A lower bound worked in full for HCS⁺, (4e, 4o)

The model geometry is linear, with these bond lengths in Å: C–S 1.48; C–H 1.10. H is the Coulomb Hamiltonian of 4 electrons in the 4 natural orbitals of a ¹A₁ CASSCF/def2-SVP solution, with 9 inner orbitals (7 a₁, 1 b₁, 1 b₂) kept full.

Orbitals (C2v labels; main atomic weights):
1 (b₁), 2 (b₂): π(C–S); S 3p 59%, C 2p 40%
3 (b₁), 4 (b₂): π*(C–S); C 2p 59%, S 3p 40%

With E_pq = Σ_σ a†_pσ a_qσ, and leaving out the constant energy of the nuclei and inner orbitals, H = Σ h_pq E_pq + ½ Σ (pq|rs)(E_pq E_rs − δ_qr E_ps). The integrals below, rounded to whole millihartrees (mEh), define this finite model, whose lower bounds say nothing about the continuum. Those not related to them by permutation symmetry are zero.
h₁₁ = −1993, h₂₂ = −1993, h₃₃ = −1710, h₄₄ = −1710, h₁₃ = 14, h₂₄ = −14
(11|11) = 443, (22|22) = 443, (33|33) = 482, (44|44) = 482, (11|22) = 405, (11|33) = 440, (11|44) = 407, (22|33) = 407, (22|44) = 440, (33|44) = 442
(12|12) = 19, (13|13) = 130, (14|14) = 13, (23|23) = 13, (24|24) = 130, (34|34) = 20
(11|13) = −4, (11|24) = 8, (12|14) = −2, (12|23) = 2, (12|34) = −16, (13|22) = −8, (13|24) = −104, (13|33) = −52, (13|44) = −46, (14|23) = −13, (14|34) = −3, (22|24) = 4, (23|34) = 3, (24|33) = 46, (24|44) = 52

Enclose its lowest singlet energy E by a trial state and a certificate short enough to check.

Energy bounds are rounded outwards (lower ones down, upper ones up), and floors on eigenvalues and the certificate's constant are rounded down. Gaps come from the printed energies.

The determinant Φ with occupations |2200⟩ has E₀ = 2h₁₁ + 2h₂₂ + (11|11) + (22|22) + 4(11|22) − 2(12|12) = −5504. These orthogonal functions have its spin:
E₃₁E₄₂Φ, with squared norm 4 and coupling to Φ 4(13|24) − 2(14|23) = −390
E₃₁²Φ/2, with coupling to Φ (13|13) = 130, lies −2h₁₁ + 2h₃₃ − (11|11) + (33|33) − 4(11|22) + 4(22|33) + 2(12|12) − 2(23|23) = 625 above it
E₄₂²Φ/2, with coupling to Φ (24|24) = 130
E₃₁²E₄₂²Φ/4, with coupling to Φ 0
On Φ and these, H − E₀ has the lower triangle [0; −390, 3466; 130, −384, 625; 130, −384, 0, 625; 0, −390, 130, 130, 1356]. The coefficients 1, 0.08, −0.15, −0.15, 0.05 give E ≤ −5504 − 75.2906/1.0731 ≤ −5574.16. Full CI, which is numerically exact, gives E ≤ −5577.612, so the correlation energy E₀ − E is 73.612 mEh.

On 4 electrons, H is a sum over pairs of K = (h + h′)/3 + v, where h and h′ act on the pair's two electrons and v is their repulsion. A singlet has on average 3 singlet and 3 triplet pairs. Each costs at least K's lowest eigenvalue for its spin (the D condition). The normalized pair 11 has 2×(−1993)/3 + 443 = −885.7, and 12 has (−1993 − 1993)/3 + 405 ± 19. Here are K's blocks, as rounded lower triangles, each with a floor on its eigenvalues that was proved by exact elimination.
Singlet 11, 13, 22, 24, 33, 44: [−885.7; 0.9, −664.3; 19.0, 2.8, −885.7; −2.8, −29.0, −0.9, −664.3; 130.0, −66.9, 13.0, 4.2, −658.0; 13.0, −4.2, 130.0, 66.9, 20.0, −658.0] ≥ −956.3
Singlet 12, 14, 23, 34: [−904.7; 1.3, −814.3; −1.3, −120.0, −814.3; −117.0, −44.3, 44.3, −678.0] ≥ −956.4
Triplet 12, 14, 23, 34: [−942.7; 5.3, −840.3; 5.3, 88.0, −840.3; −91.0, −38.3, −38.3, −718.0] ≥ −975.5
Triplet 13, 24: [−924.3; −3.0, −924.3] ≥ −927.4
So E ≥ −3×956.4 − 3×975.5 = −5795.7, a gap of 296% of the correlation energy.

Holes give the Q condition. The full shell has the Fock elements F₁₁ = −1993 + 443 + 2×405 − 19 + 2×440 − 130 + 2×407 − 13 = 792, F₂₂ = −1993 + 443 + 2×405 − 19 + 2×407 − 13 + 2×440 − 130 = 792, F₃₃ = −1710 + 482 + 2×440 − 130 + 2×407 − 13 + 2×442 − 20 = 1187, F₄₄ = −1710 + 482 + 2×407 − 13 + 2×440 − 130 + 2×442 − 20 = 1187, F₁₃ = −149 and F₂₄ = 149, and the energy tr(h + F) = −3448. Its 4 holes have −F for h and the same repulsion, and form 3 singlet and 3 triplet pairs.
Singlet 11, 13, 22, 24, 33, 44: [−85.0; 64.6, −89.7; 19.0, 2.8, −85.0; −2.8, −29.0, −64.6, −89.7; 130.0, −3.3, 13.0, 4.2, −309.3; 13.0, −4.2, 130.0, 3.3, 20.0, −309.3] ≥ −381.3
Singlet 12, 14, 23, 34: [−104.0; −43.7, −239.7; 43.7, −120.0, −239.7; −117.0, 0.7, −0.7, −329.3] ≥ −381.3
Triplet 12, 14, 23, 34: [−142.0; −39.7, −265.7; −39.7, 88.0, −265.7; −91.0, 6.7, 6.7, −369.3] ≥ −401.8
Triplet 13, 24: [−349.7; −3.0, −349.7] ≥ −352.7
So E ≥ −3448 − 3×381.3 − 3×401.8 = −5797.3, a gap of 298%.

Subtracting squares first does better. Let γ_pq = ⟨E_pq⟩ and Γ_pq,rs = Σ_στ ⟨a†_pσ a†_qτ a_sτ a_rσ⟩ = Γ_qp,sr = Γ_rs,pq in a real state, so that ⟨H⟩ = Σ h_pq γ_pq + ½ Σ (pr|qs) Γ_pq,rs. ‖B‖² is ⟨B†B⟩ summed over any spin components, P†_pq = a†_p↑a†_q↓ + a†_q↑a†_p↓ (one term if p = q), and σ_pq = a†_p σ a_q with Pauli's matrices.
s₁ = ‖E₁₃ − 0.54E₂₄ + 0.29E₃₁ − 0.29E₄₂‖² = 0.0841γ₁₁ + 0.0841γ₂₂ + γ₃₃ + 0.2916γ₄₄ + 1.0841Γ₁₃,₃₁ + 0.3757Γ₂₄,₄₂ + 0.58Γ₁₁,₃₃ − 0.8932Γ₁₂,₃₄ − 1.2482Γ₁₄,₃₂ + 0.3132Γ₂₂,₄₄
s₂ = ‖P†₁₁ + 0.29P†₂₂ + 0.21P†₃₃ + 0.1P†₄₄‖² = 1.1382 − γ₁₁ − 0.0841γ₂₂ − 0.0441γ₃₃ − 0.01γ₄₄ + 0.5Γ₁₁,₁₁ + 0.04205Γ₂₂,₂₂ + 0.02205Γ₃₃,₃₃ + 0.005Γ₄₄,₄₄ + 0.29Γ₁₁,₂₂ + 0.21Γ₁₁,₃₃ + 0.1Γ₁₁,₄₄ + 0.0609Γ₂₂,₃₃ + 0.029Γ₂₂,₄₄ + 0.021Γ₃₃,₄₄
s₃ = ‖σ₂₄ − 0.44σ₁₃ − 0.22σ₄₂ + 0.14σ₃₁‖² = 0.0588γ₁₁ + 0.1452γ₂₂ + 0.5808γ₃₃ + 3γ₄₄ − 0.4264Γ₁₃,₁₃ − 0.2132Γ₁₃,₃₁ − 2.0968Γ₂₄,₂₄ − 1.0484Γ₂₄,₄₂ + 0.3696Γ₁₁,₃₃ − 0.4736Γ₁₂,₃₄ − 0.9472Γ₁₂,₄₃ + 1.8832Γ₁₄,₂₃ + 0.9416Γ₁₄,₃₂ + 1.32Γ₂₂,₄₄
s₄ = ‖E₁₂ − 0.94E₃₄ + 0.26E₂₃ − 0.25E₁₄‖² = γ₂₂ + 0.0676γ₃₃ + 0.9461γ₄₄ − 0.5γ₂₄ + Γ₁₂,₂₁ + 0.0625Γ₁₄,₄₁ + 0.0676Γ₂₃,₃₂ + 0.8836Γ₃₄,₄₃ − 0.5Γ₁₂,₄₁ + 0.52Γ₁₃,₂₂ − 0.13Γ₁₃,₄₂ − 1.88Γ₁₄,₂₃ + 0.47Γ₁₄,₄₃ − 0.4888Γ₂₄,₃₃
s₅ = ‖E₂₄ + 0.35E₃₃ + 0.18E₄₂ − 0.18E₃₁‖² = 0.0324γ₁₁ + 0.0324γ₂₂ + 0.1225γ₃₃ + γ₄₄ − 0.126γ₁₃ + 0.0324Γ₁₃,₃₁ + 1.0324Γ₂₄,₄₂ + 0.1225Γ₃₃,₃₃ − 0.36Γ₁₂,₃₄ − 0.126Γ₁₃,₃₃ − 0.0648Γ₁₄,₃₂ + 0.36Γ₂₂,₄₄ + 0.826Γ₂₃,₄₃
s₆ = ‖P†₁₁ + 0.8P†₁₃ − 0.62P†₂₄ + 0.33P†₂₂‖² = 3.1577 − 1.64γ₁₁ − 0.4933γ₂₂ − 0.64γ₃₃ − 0.3844γ₄₄ − 1.6γ₁₃ + 0.4092γ₂₄ + 0.5Γ₁₁,₁₁ + 0.64Γ₁₃,₁₃ + 0.64Γ₁₃,₃₁ + 0.05445Γ₂₂,₂₂ + 0.3844Γ₂₄,₂₄ + 0.3844Γ₂₄,₄₂ + 1.6Γ₁₁,₁₃ + 0.33Γ₁₁,₂₂ − 1.24Γ₁₁,₂₄ + 0.528Γ₁₃,₂₂ − 0.992Γ₁₃,₂₄ − 0.992Γ₁₃,₄₂ − 0.4092Γ₂₂,₂₄
s₇ = ‖E₂₃ − 0.87E₁₄ − 0.35E₁₂ + 0.15E₃₄‖² = 0.1225γ₂₂ + γ₃₃ + 0.7794γ₄₄ + 0.609γ₂₄ + 0.1225Γ₁₂,₂₁ + 0.7569Γ₁₄,₄₁ + Γ₂₃,₃₂ + 0.0225Γ₃₄,₄₃ + 0.609Γ₁₂,₄₁ − 0.7Γ₁₃,₂₂ − 1.74Γ₁₃,₄₂ − 0.105Γ₁₄,₂₃ − 0.261Γ₁₄,₄₃ + 0.3Γ₂₄,₃₃
s₈ = ‖P†₂₂ − 0.59P†₁₁ − 0.58P†₂₄ − 0.12P†₁₃‖² = 2.0497 − 0.3625γ₁₁ − 1.3364γ₂₂ − 0.0144γ₃₃ − 0.3364γ₄₄ − 0.1416γ₁₃ + 1.16γ₂₄ + 0.17405Γ₁₁,₁₁ + 0.0144Γ₁₃,₁₃ + 0.0144Γ₁₃,₃₁ + 0.5Γ₂₂,₂₂ + 0.3364Γ₂₄,₂₄ + 0.3364Γ₂₄,₄₂ + 0.1416Γ₁₁,₁₃ − 0.59Γ₁₁,₂₂ + 0.6844Γ₁₁,₂₄ − 0.24Γ₁₃,₂₂ + 0.1392Γ₁₃,₂₄ + 0.1392Γ₁₃,₄₂ − 1.16Γ₂₂,₂₄
s₉ = ‖P†₂₂ − 0.31P†₁₁ + 0.18P†₄₄ + 0.01P†₃₃‖² = 1.1286 − 0.0961γ₁₁ − γ₂₂ − 0.0001γ₃₃ − 0.0324γ₄₄ + 0.04805Γ₁₁,₁₁ + 0.5Γ₂₂,₂₂ + 0.00005Γ₃₃,₃₃ + 0.0162Γ₄₄,₄₄ − 0.31Γ₁₁,₂₂ − 0.0031Γ₁₁,₃₃ − 0.0558Γ₁₁,₄₄ + 0.01Γ₂₂,₃₃ + 0.18Γ₂₂,₄₄ + 0.0018Γ₃₃,₄₄

In ⟨H⟩ − 167.1s₁ − 65s₂ − 19.9s₃ − 27.1s₄ − 102.7s₅ − 12s₆ − 14s₇ − 8s₈ − 2s₉, these coefficients change:
constant: −1.1382×65 − 3.1577×12 − 2.0497×8 − 1.1286×2 ≥ −130.54
γ₁₁: −1993 − 0.0841×167.1 + 65 − 0.0588×19.9 − 0.0324×102.7 + 1.64×12 + 0.3625×8 + 0.0961×2 ≈ −1923.78
γ₂₂: −1993 − 0.0841×167.1 + 0.0841×65 − 0.1452×19.9 − 27.1 − 0.0324×102.7 + 0.4933×12 − 0.1225×14 + 1.3364×8 + 2 ≈ −2018.01
γ₃₃: −1710 − 167.1 + 0.0441×65 − 0.5808×19.9 − 0.0676×27.1 − 0.1225×102.7 + 0.64×12 − 14 + 0.0144×8 + 0.0001×2 ≈ −1906.41
γ₄₄: −1710 − 0.2916×167.1 + 0.01×65 − 3×19.9 − 0.9461×27.1 − 102.7 + 0.3844×12 − 0.7794×14 + 0.3364×8 + 0.0324×2 ≈ −1949.66
γ₁₃: 28 + 0.126×102.7 + 1.6×12 + 0.1416×8 ≈ 61.27
γ₂₄: −28 + 0.5×27.1 − 0.4092×12 − 0.609×14 − 1.16×8 ≈ −37.17
Γ₁₁,₁₁: 221.5 − 0.5×65 − 0.5×12 − 0.17405×8 − 0.04805×2 ≈ 181.51
Γ₁₂,₂₁: 19 − 27.1 − 0.1225×14 ≈ −9.82
Γ₁₃,₁₃: 440 + 0.4264×19.9 − 0.64×12 − 0.0144×8 ≈ 440.69
Γ₁₃,₃₁: 130 − 1.0841×167.1 + 0.2132×19.9 − 0.0324×102.7 − 0.64×12 − 0.0144×8 ≈ −58.03
Γ₁₄,₄₁: 13 − 0.0625×27.1 − 0.7569×14 ≈ 0.71
Γ₂₂,₂₂: 221.5 − 0.04205×65 − 0.05445×12 − 0.5×8 − 0.5×2 ≈ 213.11
Γ₂₃,₃₂: 13 − 0.0676×27.1 − 14 ≈ −2.83
Γ₂₄,₂₄: 440 + 2.0968×19.9 − 0.3844×12 − 0.3364×8 ≈ 474.42
Γ₂₄,₄₂: 130 − 0.3757×167.1 + 1.0484×19.9 − 1.0324×102.7 − 0.3844×12 − 0.3364×8 ≈ −25.25
Γ₃₃,₃₃: 241 − 0.02205×65 − 0.1225×102.7 − 0.00005×2 ≈ 226.99
Γ₃₄,₄₃: 20 − 0.8836×27.1 − 0.0225×14 ≈ −4.26
Γ₄₄,₄₄: 241 − 0.005×65 − 0.0162×2 ≈ 240.64
Γ₁₁,₁₃: −8 − 1.6×12 − 0.1416×8 ≈ −28.33
Γ₁₁,₂₂: 19 − 0.29×65 − 0.33×12 + 0.59×8 + 0.31×2 = 1.53
Γ₁₁,₂₄: −4 + 1.24×12 − 0.6844×8 ≈ 5.4
Γ₁₁,₃₃: 130 − 0.58×167.1 − 0.21×65 − 0.3696×19.9 + 0.0031×2 ≈ 12.08
Γ₁₁,₄₄: 13 − 0.1×65 + 0.0558×2 ≈ 6.61
Γ₁₂,₃₄: −208 + 0.8932×167.1 + 0.4736×19.9 + 0.36×102.7 ≈ −12.35
Γ₁₂,₄₁: −4 + 0.5×27.1 − 0.609×14 ≈ 1.02
Γ₁₂,₄₃: −26 + 0.9472×19.9 ≈ −7.15
Γ₁₃,₂₂: 4 − 0.52×27.1 − 0.528×12 + 0.7×14 + 0.24×8 ≈ −4.71
Γ₁₃,₂₄: −32 + 0.992×12 − 0.1392×8 ≈ −21.21
Γ₁₃,₃₃: −104 + 0.126×102.7 ≈ −91.06
Γ₁₃,₄₂: −26 + 0.13×27.1 + 0.992×12 + 1.74×14 − 0.1392×8 ≈ 12.67
Γ₁₄,₂₃: −32 − 1.8832×19.9 + 1.88×27.1 + 0.105×14 ≈ −17.06
Γ₁₄,₃₂: −208 + 1.2482×167.1 − 0.9416×19.9 + 0.0648×102.7 ≈ −11.51
Γ₁₄,₄₃: −6 − 0.47×27.1 + 0.261×14 ≈ −15.08
Γ₂₂,₂₄: 8 + 0.4092×12 + 1.16×8 ≈ 22.19
Γ₂₂,₃₃: 13 − 0.0609×65 − 0.01×2 ≈ 9.02
Γ₂₂,₄₄: 130 − 0.3132×167.1 − 0.029×65 − 1.32×19.9 − 0.36×102.7 − 0.18×2 ≈ 12.18
Γ₂₃,₄₃: 92 − 0.826×102.7 ≈ 7.17
Γ₂₄,₃₃: 6 + 0.4888×27.1 − 0.3×14 ≈ 15.05
Γ₃₃,₄₄: 20 − 0.021×65 − 0.0018×2 ≈ 18.63
Sharing each, unrounded, among its equal moments gives new integrals, and a new K.
Singlet 11, 13, 22, 24, 33, 44: [−919.50; −5.59, −894.07; 1.53, −3.33, −919.11; 3.82, −4.27, 6.93, −873.38; 12.08, −49.95, 9.02, 10.64, −816.97; 6.61, −4.24, 12.18, 64.78, 18.63, −818.49] ≥ −921.13
Singlet 12, 14, 23, 34: [−918.74; 2.32, −883.44; 4.21, −14.28, −903.97; −9.75, −43.33, 0.39, −847.62] ≥ −921.11
Triplet 12, 14, 23, 34: [−899.11; 1.29, −884.86; −0.21, −2.77, −898.31; −2.60, −28.25, 5.61, −839.10] ≥ −899.24
Triplet 13, 24: [−778.01; −16.94, −822.89] ≥ −828.57
So E ≥ −130.54 − 3×921.13 − 3×899.24 = −5591.65, a gap of 19%, and with the short trial state −5591.65 ≤ E ≤ −5574.16.

What each square buys, with the weights optimized afresh each time:
square | E ≥ with those up to it | E ≥ with all but it
s₁ | −5660.9 | −5769.2
s₂ | −5641.8 | −5624.3
s₃ | −5635.3 | −5619.1
s₄ | −5622.8 | −5622.8
s₅ | −5605.5 | −5620.8
s₆ | −5600.6 | −5601.1
s₇ | −5599.4 | −5599.7
s₈ | −5592.1 | −5596.7
s₉ | −5591.5 | −5592.1

A semidefinite program over all squares of aa, a†a† and a†a (DQG) certifies −5580.68 (a gap of 4.2%, in 0.04 s). Adding T1 and T2′, the sums of two squares of cubic operators whose three-electron terms cancel, gives −5578.619 (a gap of 1.4%, in 0.1 s).